Boundary terms in a cluster bound for the periodic Anderson model on the square lattice with flux π at n = 1

Spin-½ electrons move on an infinite two-dimensional lattice with sites A and B in each cell. Each site i also has a second orbital, labelled i′. Each cell's bonds, with the far end's cell offset in brackets, are of two types:
  α: A–B, B–A(1,0), with t = 1
  β: A–A(0,1), with t = 1; B–B(0,1), with t = −1
Each site has four bonds.

  H = −Σ_bonds t T_ij + Σ_sites [U₂ d_i′ + ε′ n_i′ − v T_ii′],

with T_ij = Σ_σ (c†_iσ c_jσ + h.c.), n_i = n_i↑ + n_i↓ and d_i = n_i↑ n_i↓. Here U₂ = 4, ε′ = −2 and v = 1.5. There is n = 1 electron per site, and e is the ground-state energy per site.

Take the cluster A00 B00 A01, with sites numbered 1 to 3 in that order. Sites are named by position, so B10 is site B of cell (1,0). Which equalities between the means of equivalent operators raise its lower bound on e most, starting from equal weights?

Bounds are rounded outwards (lower ones down, upper ones up). Gaps and percentages come from the printed numbers.

Averaging a ground state over the lattice's symmetries keeps its energy and gives equivalent terms equal means. All sites are equivalent. Symmetries may change signs of c, so within a type a hopping on a bond of opposite t counts with a minus sign. So if a cluster operator h has the same total coefficient, for each type of term, as one cell of H − μ Σ (n_i + n_i′), then 2e − 2μ = ⟨h⟩, which is at least the lowest level λ of h over all sectors of particle number and Sᶻ. Each bound has its own best μ, and a cluster's means refer to a mixture of the lowest states of h with the right density. The cluster has the bonds α 12, β 13. Equal weights give
  h = −(T_11′ + T_22′ + T_33′) − 2(T_12 + T_13) + (8/3)(d_1′ + d_2′ + d_3′) − (4/3)(n_1′ + n_2′ + n_3′) − μ[(2/3)(n_1 + n_1′ + n_2 + n_2′ + n_3 + n_3′)],
and e ≥ −4.2269 at μ ≈ −2.27. The largest sector has 400 states. Some of the means that should agree are (uncertified)
  n_1′ 0.189, n_2′ 0.466, n_3′ 0.466;
  n_1 0.831, n_2 0.524, n_3 0.524.

Upper bounds come from trial states. Uncorrelated sites, filled at random so as to minimize just the on-site terms, have energy about −2.8028. A Hartree–Fock state in a doubled cell (local spins up to 0.16 per orbital, hardly any net spin) gives e ≤ −3.2988. Separate strips holding 3/4 of the bonds, in matrix-product states of bond dimension 50, give e ≤ −3.2311. A gap is the distance from a lower bound to −3.2988, relative to the energy −2.8028 + 3.2988 = 0.4960 gained over the uncorrelated sites.

If operators F and G are equivalent in the lattice, a multiple of F − G may be added to h, and the best one forces ⟨F⟩ = ⟨G⟩. The sign changes can also make a mean vanish. Such operators are left out here, although forcing them to zero may gain more than any of these relations. We write X_ij = Σ_σ (c†_iσ c_jσ + h.c.) n_i,−σ, Y_ij = Σ_σ (c†_iσ c_jσ + h.c.)(n_i,−σ − n_j,−σ)² and R_kij = c†_k↑ c†_k↓ (c_i↓ c_j↑ + c_j↓ c_i↑) + h.c. For the five types of operator whose means disagree most, among simple ones on up to three orbitals, imposing just the most violated relation gives
  n_2′ T_23 + n_3′ T_23, with mean 0.656: e ≥ −4.0737;
  −n_3 T_2′3′ − n_2 T_2′3′, with mean 0.524: e ≥ −4.1547;
  n_2′ T_23′ + n_3′ T_2′3, with mean 0.356: e ≥ −4.1812;
  X_23 + X_32, with mean 0.332: e ≥ −4.0952;
  n_3′ T_13 − n_1′ T_13, with mean 0.319: e ≥ −4.2022.
Each step below makes such trials and keeps the best, reoptimizing all coefficients. An arrow is a translation, and ~ another symmetry.
step | F | G | their sites | ⟨F⟩, ⟨G⟩ before | both after | lower bound | its rise as a share of the starting gap
1 | n_2′ T_23 | −n_3′ T_23 | B00 A01 ~ A01 B00 | 0.328, −0.328 | 0.000 | −4.0737 | 17%
2 | −n_3 T_23′ | n_2 T_2′3 | A01 B00 ~ B00 A01 | 0.143, −0.143 | 0.000 | −4.0320 | 4.5%
3 | n_1 | n_2 | A00 ~ B00 | 0.834, 0.560 | 0.720 | −4.0068 | 2.7%
4 | X_23 | −X_32 | B00 A01 ~ A01 B00 | 0.102, −0.072 | 0.008 | −3.9879 | 2.0%
5 | n_1 T_33′ | n_3 T_11′ | A00 A01 ~ A01 A00 | 0.470, 0.285 | 0.377 | −3.9707 | 1.9%
6 | T_22′ | T_33′ | B00 ~ A01 | 0.962, 0.762 | 0.872 | −3.9649 | 0.6%
7 | T_1′2 | T_12′ | A00 B00 ~ A00 B00 | 0.661, 0.551 | 0.587 | −3.9618 | 0.3%
8 | X_22′ | X_11′ | B00 ~ A00 | 0.362, 0.281 | 0.311 | −3.9551 | 0.7%
9 | X_13 | X_31 | A00 A01 ~ A01 A00 | 0.342, 0.279 | 0.326 | −3.9503 | 0.5%
10 | Y_33′ | Y_11′ | A01 → A00 | 0.473, 0.376 | 0.404 | −3.9475 | 0.3%
11 | R_31′3′ | R_11′3′ | A01 A00 ~ A00 A01 | 0.200, 0.130 | 0.150 | −3.9401 | 0.8%
12 | n_1 T_1′3 | n_3 T_13′ | A00 A01 ~ A01 A00 | 0.239, 0.169 | 0.203 | −3.9360 | 0.4%
13 | R_21′2′ | R_11′2′ | B00 A00 ~ A00 B00 | 0.171, 0.139 | 0.150 | −3.9349 | 0.1%
14 | T_23′ | −T_2′3 | B00 A01 ~ B00 A01 | 0.025, −0.057 | −0.017 | −3.9336 | 0.1%
15 | X_12 | X_21 | A00 B00 ~ B00 A00 | 0.352, 0.320 | 0.344 | −3.9314 | 0.2%

Steps 1, 2, 4, 5, 7, 8, 9, 10, 11, 12, 13, 14 and 15 bring in operators that h did not contain. Rounded to three decimals, the final certificate, at μ = −2.467, adds to h
  0.433(n_2′ T_23 + n_3′ T_23) + 0.106(−n_3 T_23′ − n_2 T_2′3) + 0.756(n_1 − n_2) + 0.313(X_23 + X_32) + 0.465(n_1 T_33′ − n_3 T_11′) + 0.283(T_22′ − T_33′) + 0.362(T_1′2 − T_12′) + 0.329(X_22′ − X_11′) + 0.479(X_13 − X_31) + 0.275(Y_33′ − Y_11′) + 0.397(R_31′3′ − R_11′3′) + 0.262(n_1 T_1′3 − n_3 T_13′) + 0.262(R_21′2′ − R_11′2′) + 0.069(T_23′ + T_2′3) + 0.275(X_12 − X_21).
With 0, 1, 2, … electrons the lowest levels are about 0.00, −1.57, −2.928, −2.929, −2.929, −2.929, −2.61, −1.73, 0.09, 2.90, 6.05, 12.82, 19.74. The proved minimum gives e ≥ [−2.9295 − 2.467 × 2]/2 ≥ −3.9318. A separate certificate, not shown, has less rounded coefficients, and its own minimum over all particle numbers gives −3.9314.

Optimizing the weights of H's terms imposes 8 relations and gives −4.1029. Whole families (on any orbitals, primed or not), with S_i the spin at i, P_ij = c†_i↑ c†_i↓ c_j↓ c_j↑ + h.c. and S_ij = ½ c†_i σ c_j + h.c. (σ being the Pauli matrices), add to that:
family | more relations | lower bound | share of that gap closed
+ X_ij | 16 | −3.9606 | 18%
+ n_k T_ij | 18 | −3.9611 | 18%
+ S_k·S_ij | 18 | −3.9700 | 17%
+ R_kij | 18 | −3.9806 | 15%
+ T_ij | 3 | −4.0062 | 12%
+ d_k T_ij | 18 | −4.0592 | 5.4%
+ Y_ij | 5 | −4.0670 | 4.5%
+ S_i·S_j | 5 | −4.0729 | 3.7%
+ n_k S_i·S_j | 18 | −4.0866 | 2.0%
+ n_i n_j | 5 | −4.0953 | 0.9%
+ n_i d_j | 16 | −4.0955 | 0.9%
+ n_k n_i n_j | 6 | −4.0979 | 0.6%
+ P_ij | 5 | −4.1005 | 0.3%
+ d_i | 2 | −4.1016 | 0.2%
+ the families on up to two orbitals together | 62 | −3.9185 | 23%
The first eight families' largest mismatches at the optimized weights are X_23 0.213 against −X_32 −0.213; n_2′ T_23 0.273 against −n_3′ T_23 −0.273; −S_3·S_23′ 0.116 against S_2·S_2′3 −0.116; R_22′3 0.160 against −R_323′ −0.160; T_1′3 0.650 against T_13′ 0.437; −d_3 T_23′ 0.028 against d_2 T_2′3 −0.028; Y_1′3 0.272 against Y_13′ 0.169; S_1·S_2′ −0.021 against S_1′·S_2 −0.055.
The families d_i d_j and d_k S_i·S_j, with 23 relations in all, gain next to nothing alone and have no row. The last row took 3 s from a warm start, and the 15 chosen relations reach 96% of its gain over their starting point.

The gap 0.6197 of the best bound splits among the terms of H by the difference of their uncertified means (each T as on the first bond of its type):
term | coefficient per site | mean in the bound | in the best trial state | part of the gap
d_i′ | 4 | 0.0077 | 0.0241 | 0.0656
n_i′ | −2 | 0.3160 | 0.4481 | −0.2642
T_ii′ | −1.5 | 0.8800 | 0.9341 | −0.0812
T_ij on α bonds | −1 | 0.9986 | 0.5489 | 0.4497
T_ij on β bonds | −1 | 0.9986 | 0.5489 | 0.4497
These approximate parts add up to 0.6196.

Result: −3.9185 ≤ e ≤ −3.2988, a gap of 125%. The lower bound comes from adding the families on up to two orbitals together, by a separate certificate that is not shown.